Weighted clusters for the spin-1/2 Heisenberg model in a field on a modulated triangular lattice, J = (0.4, 1), h = 1.2

Spins 1/2 sit on an infinite triangular lattice with a periodic pattern of couplings. Its 2D cell has three sites (A1 to A3), and A2(1,0) is A2 shifted by (1,0) cells. Each cell's nine bonds form two symmetry classes:
class 1, J₁ = 0.4: A1–A2, A1–A3, A2–A3 (making triangles)
class 2, J₂ = 1: A1–A2(1,0), A1–A2(1,−1), A1–A3(0,−1), A1–A3(1,−1), A2–A3(−1,0), A2–A3(0,−1) (making a connected net)
H = Σ J Sᵢ·Sⱼ − h Σ Sᶻᵢ counts each bond once, with h = 1.2 and ħ = 1. Bound the ground-state energy per site, e.

Bounds are rounded outwards (lower ones down, upper ones up). Unless stated otherwise, gaps and percentages come from the printed numbers.

Let c₁, c₂ be the means of ⟨S·S⟩ over each class and m that of ⟨Sᶻ⟩ over the sites. Then e = 0.4 c₁ + 2c₂ − 1.2 m. Let each bond take the field 0.25 |J| from each end. One bond splits by its total Sᶻ, with levels −0.3, 0.1, 0, 0.2 in class 1; −0.75, 0.25, 0, 0.5 in class 2. Term by term, e ≥ −0.3 − 2 × 0.75 = −1.8000.

Any state bounds e from above. These repeat a unit along the given cell vectors, perhaps with commuting or disjoint gates on top, so that interval arithmetic can evaluate them on the infinite lattice.
optimized unit | repeated by | e ≤
three unentangled spins | (1,0) (0,1) | −0.4 + 10⁻⁶
three spins with 9 commuting gates exp(−iθSᶻSᶻ), one a bond, in local axes | (1,0) (0,1) | −0.5302
one 15-site cluster | (2,−3) (1,1) | −0.5209
one 12-site cluster joined by two 4-site gates | (2,0) (0,2) | −0.5468

For Anderson's cluster bound, spread one cell's total couplings, 1.2 for c₁, 6 for c₂ and −3.6 for m, over the matching terms in a cluster, to make an operator W. Averaged over its symmetry copies, ⟨W⟩ = 3e in the ground state, so e ≥ λ/3 for its lowest eigenvalue λ. The weights can be tuned, and other terms added with weights that cancel over equivalent places, since neither changes that average. These are six of 50 clusters tried with tuned weights, each the best trade-off of bound and simplicity in its size range, except IV, picked as a weaker contrast:
I, a class-2 bond with three of its eight neighbours: A1, A2(1,0), A3, A3(1,−1), A1(1,0)
II, A1 with its six neighbours: A1, A2, A3, A2(1,0), A3(0,−1), A2(1,−1), A3(1,−1)
III, A1 with its six neighbours and two further sites: A1, A2, A3, A2(1,0), A3(0,−1), A2(1,−1), A3(1,−1), A1(−1,0), A1(0,1)
IV, a class-1 triangle with six of its nine neighbours: A1, A2, A3, A1(−1,0), A1(0,1), A2(0,1), A3(−1,0), A2(1,−1), A3(1,−1)
V, a class-1 triangle with its nine neighbours: A1, A2, A3, A2(1,0), A3(0,−1), A1(−1,1), A1(−1,0), A1(0,1), A2(0,1), A3(−1,0), A2(1,−1), A3(1,−1)
VI, a class-1 triangle with its nine neighbours and two further sites: A1, A2, A3, A2(1,0), A3(0,−1), A1(−1,1), A1(0,1), A3(1,−1), A2(0,1), A2(1,−1), A1(−1,0), A3(−1,0), A1(1,0), A3(1,0)

The table has certified lower bounds on e, with the number of free weights in brackets. The gap is from a row's best bound to the best trial state's energy, relative to that energy's magnitude, 0.5468.
cluster | sites | bonds by class | equal weights | tuned weights | added pair terms | added three-site terms | gap | seconds
I | 5 | 2+5 | −0.8479 | −0.6877 (9) | −0.6729 (21) | −0.6328 (36) | 16% | 0.2
II | 7 | 4+8 | −0.7584 | −0.6167 (8) | −0.6120 (20) | −0.5959 (39) | 9.0% | 0.6
III | 9 | 4+12 | −0.6657 | −0.6011 (11) | −0.5919 (33) | −0.5816 (89) | 6.4% | 4
IV | 9 | 6+6 | −1.1478 | −0.9114 (2) | −0.8912 (4) | none free | 63% | 0.7
V | 12 | 6+18 | −0.6213 | −0.5820 (5) | −0.5776 (15) | −0.5730 (35) | 4.8% | 12
VI | 14 | 9+20 | −0.6495 | −0.5777 (21) | −0.5710 (93) | not run | 4.4% | 58
On VI, tuned weights close 70% of the gap from −0.6495 and added pair terms 6.5%. The 7 sites of II beat the 9 of IV by 0.2953.

Number the sites of V from 1 to 12. Each row's terms share its weight evenly.
for | terms | equal weight | mean in a ground state of that W | tuned weight
c₁ | 1–2, 1–3, 2–3 | 0.6 | −0.172 | 0.94
c₁ | 7–10, 8–9, 11–12 | 0.6 | 0.032 | 0.26
c₂ | 1–4, 1–5, 2–5, 2–6, 3–4, 3–6 | 2 | −0.203 | 2.78
c₂ | 1–11, 1–12, 2–7, 2–10, 3–8, 3–9 | 2 | −0.083 | 1.83
c₂ | 4–8, 4–12, 5–7, 5–11, 6–9, 6–10 | 2 | −0.304 | 1.39
m | 1, 2, 3 | −0.9 | 0.069 | −1.78
m | 4, 5, 6 | −0.9 | −0.051 | −1.1
m | 7, 8, 9, 10, 11, 12 | −1.8 | 0.324 | −0.72
Equal weights let m be −0.051 on site 4 but 0.324 on the equivalent site 7. Tuning gives these two terms the weights −0.37 and −0.12, and both means become 0.167 in a mixture of the tuned W's lowest states. For total Sᶻ = 0, 1, 2, 3, 4, W's lowest levels are −1.7044, −1.7441, −1.7459, −1.6281, −1.3971, and no other sector goes below the least of them. With these rounded weights, interval Cholesky factorization proves W ≥ −1.7459, so e ≥ −0.5820.

That optimum still tells apart operators that the lattice makes equivalent. Added terms equalize the sets (a), (b) and (c) in turn, each the best of up to four tried, using four of the ten further free weights.
set | added terms | mean just before its turn | weight
(a) | Sᶻ₄Sᶻ₅, Sᶻ₄Sᶻ₆, Sᶻ₅Sᶻ₆ | −0.019 | 0.33
(a) | Sᶻ₇Sᶻ₁₁, Sᶻ₈Sᶻ₁₂, Sᶻ₉Sᶻ₁₀ | −0.050 | −0.33
(b) | SˣSˣ + SʸSʸ on 1–2, 1–3, 2–3 | −0.048 | −0.35
(b) | SˣSˣ + SʸSʸ on 7–10, 8–9, 11–12 | −0.022 | 0.35
(c) | SˣSˣ + SʸSʸ on 1–4, 1–5, 2–5, 2–6, 3–4, 3–6 | −0.128 | −0.96
(c) | SˣSˣ + SʸSʸ on 1–11, 1–12, 2–7, 2–10, 3–8, 3–9 | −0.122 | 0.55
(c) | SˣSˣ + SʸSʸ on 4–8, 4–12, 5–7, 5–11, 6–9, 6–10 | −0.122 | 0.41
The eight earlier weights are now 1.26, −0.06, 3.54, 1.43, 1.03, −1.9, −1.25, −0.45. With this rounding, W ≥ −1.7345, so e ≥ −0.5782, a gain of 0.0038. With unrounded weights, the three steps bring 35.8%, 42.5% and 21.7% of the gain. The table's −0.5776 comes from a separate certificate, with all 15 free weights tuned to seven decimals.

The best lower bound is the table's entry for VI with added pair terms, whose certificate isn't printed. So −0.5710 ≤ e ≤ −0.5468, which is 0.1468 to 0.1710 below the unentangled state's −0.4. Diagonalizing 12 sites with periods (2,−2) (1,1) gives an uncertified −0.5625.
uncertified mean | optimum of cluster VI | best trial state | difference × coefficient in e
c₁ | −0.0677 | −0.0505 | 0.0069
c₂ | −0.1847 | −0.1633 | 0.0428
m | 0.1454 | 0.1667 | −0.0256
The last column adds up to 0.0241, which differs from cluster VI's gap of 0.0242 owing to rounding.

Retuning cluster V, without added terms, at other values of h gives these bounds, beside its uncertified means:
h | e ≥ | c₁ | c₂ | m
0.45 | −0.5125 | −0.14 | −0.22 | 0.04
0.7 | −0.5265 | −0.13 | −0.21 | 0.07
0.95 | −0.5470 | −0.12 | −0.21 | 0.09
1.45 | −0.6237 | −0.07 | −0.18 | 0.17
1.7 | −0.6654 | −0.07 | −0.18 | 0.17
2.2 | −0.7605 | −0.01 | −0.13 | 0.22
Used as a trial state at another h, the original ground state has energy e + (−m)(h − 1.2), which can't be below that row's bound. Since e ≤ −0.5468, h = 2.2 gives m ≤ (−0.7605 + 0.5468)/(−1) ≤ 0.214 and h = 0.45 gives m ≥ (−0.5125 + 0.5468)/0.75 ≥ 0.045.